Spin-3/2 Ising model on the fcc lattice, with J₁, J₂ and D

The infinite fcc lattice consists of the integer points (x, y, z) with x + y + z even, with metric R² = x² + y² + z². Each site has a doubled spin S = ±1 or ±3, and H = Σ J SᵢSⱼ + Σ D Sᵢ², counting each pair once, with couplings labelled by symmetry class.

class | R² | example | pairs per site
1 | 2 | (0,0,0) to (1,1,0) | 6
2 | 4 | (0,0,0) to (2,0,0) | 3

Bound the ground-state energy per site, E₀, for (J₁, J₂, D) = (3, −1, 10), (3, 1, 6), (3, 2, 2), (3, 1, 1), (1, 1, 4), (−3, 1, 1) and (3, −1, −2).

With spatial averages Q = ⟨S²⟩ and C = ⟨SᵢSⱼ⟩, the energy per site is E = 6J₁C₁ + 3J₂C₂ + DQ. An inequality that holds in every state of a small cluster can be averaged over all the cluster's symmetry images. That makes it a linear constraint on these moments in any configuration, periodic or not. Below, a, b, c, … are the values on a cluster's sites, in order, and brackets give the classes of their pairs. Each step adds a constraint that the last optimum violates, and minimizes E again. The steps were picked from a wider search, with the final certificate known.

For (3, −1, 10), E = 10Q + 18C₁ − 3C₂. Term by term, E ≥ −179 at the moments (Q, C₁, C₂) = (1, −9, 9).
On the pair a (0,0,0), b (1,1,0) [in class 1], ⟨(a+b)²⟩ = 2Q + 2C₁, so L₁ = Q + C₁ ≥ 0. It was −8 at the last optimum; now linear programming gives E ≥ −99 at (9, −9, 9).
On the equilateral triangle a (0,0,0), b (1,1,0), c (1,0,1) [all pairs in class 1], ⟨(a+b+c)²⟩ = 3Q + 6C₁ ≥ 1, as the sum is odd, so L₂ = −1 + 3Q + 6C₁ ≥ 0. It was −28; now E ≥ −23 at (1, −1/3, 9).
On (0,0,0), (2,0,0) [in class 2], ⟨(a−b)²⟩ = 2Q − 2C₂, so L₃ = Q − C₂ ≥ 0. It was −8; now E ≥ −15 at (9, −13/3, 9).
On the regular tetrahedron a (0,0,0), b (1,1,0), c (1,0,1), d (0,1,1) [all pairs in class 1], ⟨(a+b+c+d)²⟩ = 4Q + 12C₁, so L₄ = Q + 3C₁ ≥ 0. It was −4; now E ≥ 1 at (1, −1/3, 1).
The certificate is E − 1 = 3L₃ + 6L₄ + (−1 + Q), in which no term is negative. From above, a search of periodic cells suggests S = −1 where y ≡ 0 mod 2; otherwise S = +1 (2-site cell). Per cell SᵢSⱼ sums to −4 over 12 and 6 over 6 pairs, which matches the optimum, so E₀ = 1.
Relative to the ordering energy (a uniformly random configuration’s energy minus this one’s), 50 − 1 = 49, the gap went 367%, 204%, 49%, 33%, 0, and dropping one constraint reopens it to 49% (L₃) or 33% (L₄). For general couplings the multipliers are −3J₂ on L₃, 2J₁ on L₄ and 3J₂ + D − 2J₁ on (−1 + Q). Varying J₂ alone, the proof holds for −4/3 ≤ J₂ ≤ 0. Below −4/3 the structure is beaten by S = −3 where y ≡ 0 mod 2; otherwise S = +3 (2-site cell), with moments (9, −3, 9). Above 0 it is beaten by S = −1 where 2x + z ≡ 0, 1 mod 4; otherwise S = +1 (4-site cell), with moments (1, −1/3, 1/3).

For (3, 1, 6), E = 6Q + 18C₁ + 3C₂. With L₁ to L₄, E ≥ −27 at (1, −1/3, −9).
On (0,0,0), (2,0,0), (1,1,0) [ac, bc in class 1; ab in 2], (a+b+c)² ≥ 1 gives L₅ = −1 + 3Q + 4C₁ + 2C₂ ≥ 0. It was −52/3; now E ≥ −21 at (9, −3, −7).
On the square a (1,−1,0), b (0,0,0), c (2,0,0), d (1,1,0) [ab, ac, bd, cd in 1; ad, bc in 2], ⟨(a+b+c+d)²⟩ = 4Q + 8C₁ + 4C₂, so L₆ = Q + 2C₁ + C₂ ≥ 0. It was −4; now E ≥ −9 at (9, −3, −3).
On a (1,−1,0), b (0,0,0), c (2,0,0), d (1,1,0), e (1,0,1) [ab, ac, ae, bd, be, cd, ce, de in 1; ad, bc in 2], ⟨(a+b+c+d+e)²⟩ = 5Q + 16C₁ + 4C₂ ≥ 1, so L₇ = −1 + 5Q + 16C₁ + 4C₂ ≥ 0. It was −16; now E ≥ 1 at (1, −1/3, 1/3).
The certificate is E − 1 = 2L₄ + (3/4)L₇ + (1/4)(−1 + Q). Take S = −1 where 2x + z ≡ 0, 1 mod 4; otherwise S = +1 (4-site cell). Per cell SᵢSⱼ sums to −8 over 24 and 4 over 12 pairs, which matches the optimum, so E₀ = 1.
Relative to the ordering energy, 30 − 1 = 29, the gap went 97%, 76%, 34%, 0, and dropping one constraint reopens it to 21% (L₄) or 34% (L₇). The simpler choice of S = −1 where y ≡ 0 mod 2; otherwise S = +1 (2-site cell) has moments (1, −1/3, 1), so the certificate's nonzero term is L₇ = 8/3, and it lies (3/4)·(8/3) = 2 above the lower bound.

For (3, 2, 2), E = 2Q + 18C₁ + 6C₂. With L₁ to L₇, E ≥ −42 at (9, −1, −7).
On the regular octahedron a (1,0,−1), b (1,−1,0), c (0,0,0), d (2,0,0), e (1,1,0), f (1,0,1) [ab, ac, ad, ae, bc, bd, bf, ce, cf, de, df, ef in 1; af, be, cd in 2], ⟨(a+b+c+d+e+f)²⟩ = 6Q + 24C₁ + 6C₂, so L₈ = Q + 4C₁ + C₂ ≥ 0. It was −2; now E ≥ −36 at (9, 0, −9).
The certificate is E + 36 = (9/2)L₈ + (5/2)(9 − Q) + (3/2)(9 + C₂). Take S = −3 where x + y − z ≡ 0 mod 4; otherwise S = +3 (2-site cell). Per cell SᵢSⱼ sums to 0 over 12 and −54 over 6 pairs, which matches the optimum, so E₀ = −36.
Relative to the ordering energy, 10 + 36 = 46, the gap went 13%, 0, and dropping one constraint reopens it to 13% (L₈). For general couplings the multipliers are 3J₁/2 on L₈, (3J₁ − 2D)/2 on (9 − Q) and (6J₂ − 3J₁)/2 on (9 + C₂). Varying D alone, the proof holds for D ≤ 9/2.

For (3, 1, 1), E = Q + 18C₁ + 3C₂. With L₁ to L₈, E ≥ −36 at (9, −3, 3).
The certificate is E + 36 = 2L₄ + 3L₈ + 4(9 − Q). Take S = −3 where 2x + z ≡ 0, 1 mod 4; otherwise S = +3 (4-site cell). Per cell SᵢSⱼ sums to −72 over 24 and 36 over 12 pairs, which matches the optimum, so E₀ = −36.
Relative to the ordering energy, 5 + 36 = 41, dropping one constraint reopens the gap to 20% (L₄) or 15% (L₈). As C₂ = 3 − (4/3)L₄ + L₈ − (1/3)(9 − Q), any configuration within ε of E₀ has 3 − (2/3)ε ≤ C₂ ≤ 3 + (1/3)ε.

For (1, 1, 4), E = 4Q + 6C₁ + 3C₂. With L₁ to L₈, E ≥ 1 at (1, 0, −1).
The certificate is E − 1 = 3L₆ + (−1 + Q). Take S = −1 where x + y − z ≡ 0 mod 4; otherwise S = +1 (2-site cell). Per cell SᵢSⱼ sums to 0 over 12 and −6 over 6 pairs, which matches the optimum, so E₀ = 1.
Relative to the ordering energy, 20 − 1 = 19, dropping one constraint reopens the gap to 11% (L₆). The simpler choice of S = +1 everywhere has moments (1, 1, 1), so the certificate's nonzero term is L₆ = 4, and it lies 3·4 = 12 above the lower bound.

For (−3, 1, 1), E = Q − 18C₁ + 3C₂. With L₁ to L₈, E ≥ −188 at (1, 9, −9).
On the sites of L₁, ⟨(b−a)²⟩ = 2Q − 2C₁, so L₉ = Q − C₁ ≥ 0. It was −8; now E ≥ −180 at (9, 9, −9).
On the sites of L₅, ⟨(2c−a−b)²⟩ = 6Q − 8C₁ + 2C₂, so L₁₀ = 3Q − 4C₁ + C₂ ≥ 0. It was −18; now E ≥ −126 at (9, 9, 9).
The certificate is E + 126 = 3L₁₀ + 8(9 − Q) + 6(9 − C₁). Take S = +3 everywhere. Per cell SᵢSⱼ sums to 54 over 6 and 27 over 3 pairs, which matches the optimum, so E₀ = −126.
Relative to the ordering energy, 5 + 126 = 131, the gap went 47%, 41%, 0, and dropping one constraint reopens it to 41% (L₁₀). For general couplings the multipliers are 3J₂ on L₁₀, 9J₂ − D on (9 − Q) and −6J₁ − 12J₂ on (9 − C₁). Varying D alone, the proof holds for D ≤ 9.

For (3, −1, −2), E = −2Q + 18C₁ − 3C₂. With L₁ to L₁₀, E ≥ −99 at (9, −3, 9).
The certificate is E + 99 = 6L₄ + 8(9 − Q) + 3(9 − C₂). Take S = −3 where y ≡ 0 mod 2; otherwise S = +3 (2-site cell). Per cell SᵢSⱼ sums to −36 over 12 and 54 over 6 pairs, which matches the optimum, so E₀ = −99.
Relative to the ordering energy, −10 + 99 = 89, dropping one constraint reopens the gap to 27% (L₄). For general couplings the multipliers are 2J₁ on L₄, 2J₁ − D on (9 − Q) and −3J₂ on (9 − C₂). Varying J₂ alone, the proof holds for J₂ ≤ 0. Above 0 the structure is beaten by S = −3 where 2x + z ≡ 0, 1 mod 4; otherwise S = +3 (4-site cell), with moments (9, −3, 3).

The searches whose results were kept took 0.3 s.